Temple's inequality by Wick ordering in two dimensions

(a) A particle in two dimensions has H = −∇² + V with V = x⁴/4 + y⁴/2 + 4x² − xy/2 + y² (ħ²/2m = 1). E₀ is its lowest energy. Enclose E₀ from the mean and variance of H in a Gaussian.
(b) As in (a), with V = x⁴/4 + y⁴/2 + 4x² − 2xy + y².

Bounds are rounded outwards (lower ones down, upper ones up), and energy variances are rounded up. Gaps and percentages come from the rounded numbers as printed.

(a) The ground state is unchanged by every reversal of coordinates that keeps V; let E₁ be the next such level. With V₀ = 4x² + 9y²/4,
  V − V₀ = (1/4)(x² − 2y²/3)² + (7/18)(y² − 45/28)² + (1/3)(xy − 3/4)² − 267/224
V₀'s first such excited state is the one that grows as y² times its Gaussian, at 2 + 3/2 + 3 + 3 = 19/2, so E₁ ≥ 19/2 − 267/224 > 83/10 = ρ. If E₁ ≥ ρ, then (H − E₀)(H − ρ) ≥ 0, so a state of mean energy η < ρ and variance σ² gives Temple's bounds η − σ²/(ρ − η) ≤ E₀ ≤ η.

If a Gaussian φ² gives x the variance α, the Wick powers :x²: = x² − α, :x³: = x³ − 3αx and :x⁴: = x⁴ − 6αx² + 3α² are orthogonal, with ⟨(:xⁿ:)²⟩ = n!αⁿ. Mixed powers are their products. In them, the constant term of Hφ/φ is η and the rest gives σ².

Take φ = e^(−x² − 3y²/4), with variances (1/4, 1/3). Then
  Hφ/φ = x⁴/4 + y⁴/2 − xy/2 − 5y²/4 + 7/2
    = (1/4):x⁴: + (1/2):y⁴: + (3/8):x²: − (1/2):xy: − (1/4):y²: + 211/64
  σ² = (1/4)²(3/32) + (1/2)²(8/27) + (3/8)²(1/8) + (1/2)²(1/12) + (1/4)²(2/9) ≤ 0.133
with 56% of that from :y⁴:. So η = 211/64 and E₀ ≥ 211/64 − 0.133/(83/10 − 211/64) > 3.2702.

So 3.2702 ≤ E₀ ≤ 3.2969, a gap of 0.81% of the zero-point energy. Numerically (uncertified) E₀ ≈ 3.28339. On the same scale the lower bound misses it by 0.40%, and the upper by 0.41%.

(b) With V₀ = 9x²/4 + 9y²/4,
  V − V₀ = (1/4)(x² − 1/2)² + (1/2)(y² − 7/4)² + 2(x − y/2)² − 51/32
V₀'s first such excited state is the one that grows as x² times its Gaussian, at 3/2 + 3/2 + 3 + 3 = 9, so E₁ ≥ 9 − 51/32 > 37/5 = ρ.

Take φ = e^(−x² − y²), with variances (1/4, 1/4). Then
  Hφ/φ = x⁴/4 + y⁴/2 − 2xy − 3y² + 4
    = (1/4):x⁴: + (1/2):y⁴: + (3/8):x²: − 2:xy: − (9/4):y²: + 217/64
  σ² = (1/4)²(3/32) + (1/2)²(3/32) + (3/8)²(1/8) + 2²(1/16) + (9/4)²(1/8) ≤ 0.93
with 68% of that from :y²:. So η = 217/64 and E₀ ≥ 217/64 − 0.93/(37/5 − 217/64) > 3.158.

Take φ = e^(−x² − 3y²/4), with variances (1/4, 1/3). Then
  Hφ/φ = x⁴/4 + y⁴/2 − 2xy − 5y²/4 + 7/2
    = (1/4):x⁴: + (1/2):y⁴: + (3/8):x²: − 2:xy: − (1/4):y²: + 211/64
  σ² = (1/4)²(3/32) + (1/2)²(8/27) + (3/8)²(1/8) + 2²(1/12) + (1/4)²(2/9) ≤ 0.445
with 75% of that from :xy:. So η = 211/64 and E₀ ≥ 211/64 − 0.445/(37/5 − 211/64) > 3.188.

So 3.188 ≤ E₀ ≤ 3.297, a gap of 3.4% of the zero-point energy. Numerically (uncertified) E₀ ≈ 3.2363. On the same scale the lower bounds 3.158 and 3.188 miss it by 2.4% and 1.5%, and the upper bounds 3.391 and 3.297 by 4.8% and 1.9%.